Weighted clusters for a compass–Heisenberg-type model on an eight-coordinated hexagonal net, K = (−1, −1), J = 0.1

Spins 1/2 with Pauli matrices σ = (X, Y, Z) sit on an infinite eight-coordinated hexagonal net. Its 3D cell has six sites (A1 to A6), and A2(−1,−1,−1) is A2 shifted by (−1,−1,−1) cells. Each cell's 24 bonds form two symmetry classes:
class 1, K₁ = −1: x-bonds A1–A2, A1–A2(−1,−1,−1), A3–A5(−1,0,0), A3–A5(0,0,−1), A4–A6(0,−1,0), A4–A6(0,0,−1); y-bonds A1–A2(0,0,−1), A1–A2(−1,−1,0), A3–A5, A3–A5(−1,0,−1), A4–A6, A4–A6(0,−1,−1) (making sheets)
class 2, K₂ = −1: z-bonds A1–A3, A1–A3(1,2,0), A1–A4, A1–A4(−1,1,0), A2–A5(1,1,0), A2–A5(0,2,0), A2–A6(−1,0,0), A2–A6(1,1,0), A3–A4, A3–A4(−2,−1,0), A5–A6, A5–A6(−1,−2,0) (making sheets)
H = Σ K σᵞᵢσᵞⱼ + J Σ σᵢ·σⱼ counts each bond once, with J = 0.1. Here γ is the bond's own axis. Bound the ground-state energy per site, e.

Bounds are rounded outwards (lower ones down, upper ones up), and a tiny safety margin can shift even round values. Unless stated otherwise, gaps and percentages come from the printed numbers.

Let k₁, k₂ be the means of ⟨σᵞσᵞ⟩ over each class and c₁, c₂ those of ⟨σ·σ⟩ over each class. Then e = −2k₁ − 2k₂ + 0.2 c₁ + 0.2 c₂. A symmetry that permutes the bonds' axes permutes X, Y and Z with them, by a rotation that includes time reversal if the permutation is odd. One bond is diagonal in Bell states, with levels 0.7, 1.1, −0.9, −0.9. Term by term, e ≥ −4 × 0.9 = −3.6000.

Any state bounds e from above. These repeat a unit along the given cell vectors, perhaps with commuting or disjoint gates on top, so that interval arithmetic can evaluate them on the infinite lattice.
optimized unit | repeated by | e ≤
six unentangled spins | (1,0,0) (0,1,0) (0,0,1) | −2 + 10⁻⁶
six spins with 24 commuting gates exp(−iθSᶻSᶻ), one a bond, in local axes | (1,0,0) (0,1,0) (0,0,1) | −2.0807
one 12-site cluster | (1,1,−1) (1,0,0) (0,1,1) | −2.0341
one 12-site cluster joined by three 4-site gates | (1,1,−1) (1,0,0) (0,1,1) | −2.0478

For Anderson's cluster bound, spread one cell's total couplings, −12 for k₁, −12 for k₂, 1.2 for c₁ and 1.2 for c₂, over the matching terms in a cluster, to make an operator W. Averaged over its symmetry copies, ⟨W⟩ = 6e in the ground state, so e ≥ λ/6 for its lowest eigenvalue λ. The weights can be tuned, and other terms added with weights that cancel over equivalent places, since neither changes that average. These are six of 47 clusters tried with tuned weights, each the best trade-off of bound and simplicity in its size range, except IV, picked as a weaker contrast:
I, a class-2 bond with three of its 13 neighbours: A1, A3, A4, A2(−1,−1,0), A2(−1,−1,−1)
II, a class-2 bond with five of its 13 neighbours: A1, A3, A4, A2(−1,−1,0), A2(−1,−1,−1), A5, A5(0,0,−1)
III, a class-2 bond with seven of its 13 neighbours: A1, A3, A4, A2(−1,−1,0), A2(−1,−1,−1), A5, A5(0,0,−1), A2, A2(0,0,−1)
IV, a class-2 triangle with six of its 18 neighbours: A1, A3, A4, A2, A2(0,0,−1), A5(−1,0,0), A6(0,−1,0), A5(−1,0,−1), A6(0,−1,−1)
V, a class-2 bond with nine of its 13 neighbours: A1, A3, A4, A4(−1,1,0), A3(1,2,0), A2(−1,−1,0), A2(−1,−1,−1), A5, A5(0,0,−1), A2, A2(0,0,−1)
VI, A1 with its eight neighbours and four further sites: A1, A3, A3(1,2,0), A4, A4(−1,1,0), A2, A2(0,0,−1), A2(−1,−1,0), A2(−1,−1,−1), A5, A5(0,0,−1), A5(0,2,0), A5(0,2,−1)

The table has certified lower bounds on e, with the number of free weights in brackets. The gap is from a row's best bound to the best trial state's energy, relative to that energy's magnitude, 2.0807.
cluster | sites | bonds by class | equal weights | tuned weights | added pair terms | added four-site terms | gap | seconds
I | 5 | 2+3 | −2.4253 | −2.2295 (4) | −2.2295 (6) | none free | 7.2% | 0.1
II | 7 | 4+5 | −2.2848 | −2.2167 (8) | −2.1870 (22) | −2.1868 (94) | 5.1% | 1
III | 9 | 6+5 | −2.2264 | −2.1496 (10) | −2.1198 (30) | not run | 1.9% | 2
IV | 9 | 6+3 | −2.1881 | none free | −2.1869 (1) | none free | 5.1% | 0.3
V | 11 | 6+8 | −2.2476 | −2.1348 (16) | −2.1131 (53) | not run | 1.6% | 17
VI | 13 | 8+10 | −2.2278 | −2.1317 (8) | −2.1113 (23) | not run | 1.5% | 28
On VI, tuned weights close 65% of the gap from −2.2278 and added pair terms 14%.

Number the sites of III from 1 to 9. Each row's terms share its weight evenly.
for | terms | equal weight | mean in a ground state of that W | tuned weight
k₁ | 1–4, 1–5 | −4 | 0.273 | −6.2
k₁ | 1–8, 1–9 | −4 | 0.348 | −5.6
k₁ | 2–6, 2–7 | −4 | 0.260 | −0.2
k₂ | 1–2 | −2.4 | 0.777 | −7.7
k₂ | 1–3 | −2.4 | 0.821 | −6.4
k₂ | 2–3 | −2.4 | 0.924 | 3.5
k₂ | 4–6, 5–7 | −4.8 | 0.915 | −1.4
c₁ | 1–4, 1–5 | 0.4 | −0.366 | 0.8
c₁ | 1–8, 1–9 | 0.4 | −0.203 | 0.7
c₁ | 2–6, 2–7 | 0.4 | −0.437 | −0.3
c₂ | 1–2 | 0.24 | 0.724 | 0.4
c₂ | 1–3 | 0.24 | 0.801 | 0.5
c₂ | 2–3 | 0.24 | 0.919 | 0.2
c₂ | 4–6, 5–7 | 0.48 | 0.886 | 0.1
Equal weights let k₂ be 0.777 on 1–2 but 0.924 on the equivalent 2–3. Tuning gives these two terms the weights −7.7 and 3.5, and both means become 0.875 in a mixture of the tuned W's lowest states. With these rounded weights, interval Cholesky factorization proves W ≥ −12.8978, so e ≥ −2.1497. The table's −2.1496 comes from a separate certificate, with the weights tuned to seven decimals.

That optimum still tells apart operators that the lattice makes equivalent. Added terms equalize the sets (a), (b) and (c) in turn, each the best of up to four tried, using five of the 20 further free weights.
set | added terms | mean just before its turn | weight
(a) | X₁X₄, Y₁Y₅ | 0.139 | −2.5
(a) | X₁X₉, Y₁Y₈ | 0.142 | 0
(a) | X₂X₆, Y₂Y₇ | 0.230 | 2.5
(b) | Z₁Z₆, Z₁Z₇ | −0.822 | 2.6
(b) | Z₃Z₄, Z₃Z₅ | −0.886 | −2.6
(c) | Z₄Z₅ | 0.823 | −0.2
(c) | Z₆Z₇ | 0.870 | 0.3
(c) | Z₈Z₉ | 0.797 | −0.1
The 14 earlier weights are now −9, −4.8, 1.8, −6.1, −5.3, 1, −1.6, 3.8, 0.1, −2.7, 0.3, 0.4, 0.4, 0.1. With this rounding, W ≥ −12.7478, so e ≥ −2.1247, a gain of 0.025. With unrounded weights, the three steps bring 42%, 52% and 6% of the gain. The table's −2.1198 comes from a separate certificate, with all 30 free weights tuned to seven decimals.

The best lower bound is the table's entry for VI with added pair terms, whose certificate isn't printed. So −2.1113 ≤ e ≤ −2.0807, which is 0.0807 to 0.1113 below the unentangled state's −2.
uncertified mean | optimum of cluster VI | best trial state | difference × coefficient in e
k₁ | 0.1655 | 0.0993 | 0.1324
k₂ | 0.9174 | 0.9599 | −0.0850
c₁ | −0.6283 | −0.7712 | −0.0286
c₂ | 0.9005 | 0.9599 | 0.0119
The last column adds up to 0.0307, which differs from cluster VI's gap of 0.0306 owing to rounding.

Retuning cluster V, without added terms, at other values of J gives these bounds, beside its uncertified means:
J | e ≥ | k₁ | k₂ | c₁ | c₂
−0.5 | −4.1170 | 0.14 | 0.94 | 0.97 | 0.98
−0.3 | −3.3393 | 0.17 | 0.92 | 0.96 | 0.97
−0.1 | −2.5771 | 0.22 | 0.88 | 0.93 | 0.94
0.3 | −2.0362 | 0.10 | 0.97 | −0.78 | 0.95
0.5 | −2.0001 | 0.00 | 1.00 | −1.00 | 1.00
0.9 | −2.6493 | −0.20 | −0.16 | −1.23 | −0.65
Used as a trial state at another J, the original ground state has energy e + (2c₁ + 2c₂)(J − 0.1), which can't be below that row's bound. Since e ≤ −2.0807, J = 0.3 gives 2c₁ + 2c₂ ≥ (−2.0362 + 2.0807)/0.2 ≥ 0.222 and J = −0.1 gives 2c₁ + 2c₂ ≤ (−2.5771 + 2.0807)/(−0.2) ≤ 2.482.